Certifying the spin gap of a nine-site piece of the triangular lattice in the extended Hubbard model

The sites, with one orbital each, lie on a triangular grid:

 1   2   3   4   5
   6   7   8   9

The 15 nearest-neighbour bonds are 1–2–3–4–5, 6–7–8–9, 1–6, 2–6, 2–7, 3–7, 3–8, 4–8, 4–9 and 5–9. The Hamiltonian is H = −t Σ hᵢⱼ + U Σ nᵢ↑nᵢ↓ + V Σ (nᵢ − 1)(nⱼ − 1), where hᵢⱼ = Σσ (c†ᵢσ cⱼσ + h.c.) hops along a bond. Here t = 1, U = 6 and V = 3 on the bonds, so energies are in units of t.

For six electrons in this finite lattice model, E(S) is the lowest energy with total spin S. Which spin lies lowest, and by how much?

Bounds are rounded outwards (lower ones down, upper ones up). Gaps and percentages come from the rounded numbers.

The one-electron levels are −3.569, −2.414, −0.908, 0.243, 0.414, 1, 1.339, 1.894 and 2, so six free electrons close a shell below a gap of 1.151. Site by site, the frontier orbitals are (0.47, 0.11, −0.40, 0.11, 0.47, 0.32, −0.29, −0.29, 0.32) at −0.908 and (0.14, 0.31, 0.50, 0.31, 0.14, −0.35, −0.37, −0.37, −0.35) at 0.243.

S | multiplets | free electrons | E(S) ≤ (numerical eigenvector)
0 | 2,520 | −13.78 | −9.854
1 | 3,402 | −12.63 | −9.038
2 | 1,050 | −9.80 | −6.744
3 | 84 | −5.23 | −3.398

The trial states suggest Δ = E(1) − E(0) ≈ 0.816, but a positive lower bound on Δ needs a lower bound on E(1) above −9.854. We minimize ⟨H⟩ over moments for which ⟨A†B⟩ is a positive semidefinite matrix, and verify the dual solution in interval arithmetic. The sector enters as ⟨A†Z⟩ = 0 for Z = Σnᵢ − 6 and the total Sᶻ − S and S⁺, which annihilate a multiplet's top state. Moments are averaged over the symmetry (1↔5, 2↔4, 6↔9, 7↔8). Rung 0 draws A and B from 1, cᵢσ, nᵢ, nᵢ↑nᵢ↓, cᵢ↑cᵢ↓ and the spins Sᵢ, and each later rung adds a family, all together with adjoints, spin-rotated images and i ↔ j.

rung | added | moments | seconds | E(0) ≥ | E(1) ≥ | Δ ≥ | Δ ≤
0 | – | 146 and 263 | 0.2 | −14.909 | −13.985 | −4.131 | 5.871
1 | nᵢ↓cᵢ↑ on the 9 sites | 202 and 375 | 0.2 | −14.465 | −13.597 | −3.743 | 5.427
2 | c†c and cc on all 36 pairs (the D, Q and G conditions) | 1110 and 2811 | 30 | −10.079 | −9.351 | 0.503 | 1.041
3 | Sᶻᵢcⱼ↑ + S⁻ᵢcⱼ↓ on the 15 bonds | 1391 and 3394 | 36 | −10.079 | −9.351 | 0.503 | 1.041

Rung 2 is the first to prove Δ > 0, and the last bracket is 66% as wide as the expected gap. For the other spins, rung 2 without the condition on S⁺ gives E(S) ≥ −6.970 for all S ≥ 2. So the ground state is a singlet, and these bounds put every other spin at least 0.503 higher. The differences of each rung's two lower bounds, 0.868, 0.728 and 0.728 from rung 1 on, are only estimates. At rung 1, a rotation-invariant mixture with only ⟨S²⟩ ≥ 2 has 202 moments and gives E(1) ≥ −14.465, a loss of 0.868. Keeping Sᶻ = 1 but dropping the condition on S⁺ gives −13.597, with no loss at these digits.

Some uncertified moments at rung 3, beside the symmetry-averaged trial states', are:

moment | S = 0, optimum | S = 0, trial | S = 1, optimum | S = 1, trial
⟨Sᶻ₁⟩ | 0.000 | 0.000 | 0.111 | 0.100
⟨Sᶻ₂⟩ | 0.000 | 0.000 | 0.059 | 0.051
⟨Sᶻ₃⟩ | 0.000 | 0.000 | 0.137 | 0.145
⟨Sᶻ₆⟩ | 0.000 | 0.000 | 0.135 | 0.141
⟨Sᶻ₇⟩ | 0.000 | 0.000 | 0.127 | 0.135
⟨h₁₂⟩ | 1.023 | 1.083 | 0.832 | 0.851
⟨h₁₆⟩ | 0.974 | 0.995 | 0.797 | 0.826
⟨h₂₃⟩ | 0.310 | 0.255 | 0.749 | 0.804
⟨h₂₆⟩ | 1.254 | 1.325 | 0.847 | 0.887
⟨h₂₇⟩ | 0.663 | 0.616 | 0.658 | 0.676
⟨h₃₇⟩ | 1.072 | 1.129 | 0.562 | 0.523
⟨h₆₇⟩ | 0.297 | 0.251 | 0.689 | 0.686
⟨h₇₈⟩ | 0.943 | 1.055 | 0.784 | 0.839
electrons per orbital at −0.908 | 1.633 | 1.692 | 0.944 | 0.924
electrons per orbital at 0.243 | 0.138 | 0.101 | 0.793 | 0.847
electrons per orbital at 0.414 | 0.091 | 0.059 | 0.134 | 0.098
electrons per orbital at 1.000 | 0.098 | 0.081 | 0.196 | 0.164

For other values of V the first rungs give these lower bounds on Δ.

V | E(0) ≤ | E(1) ≤ | difference | rung 1 | rung 2
0 | −10.277 | −9.497 | 0.780 | −0.209 | 0.606
0.75 | −9.890 | −8.990 | 0.900 | −1.000 | 0.608
1.5 | −9.675 | −8.777 | 0.898 | −1.790 | 0.580
6 | −17.166 | −16.154 | 1.012 | −6.514 | 0.251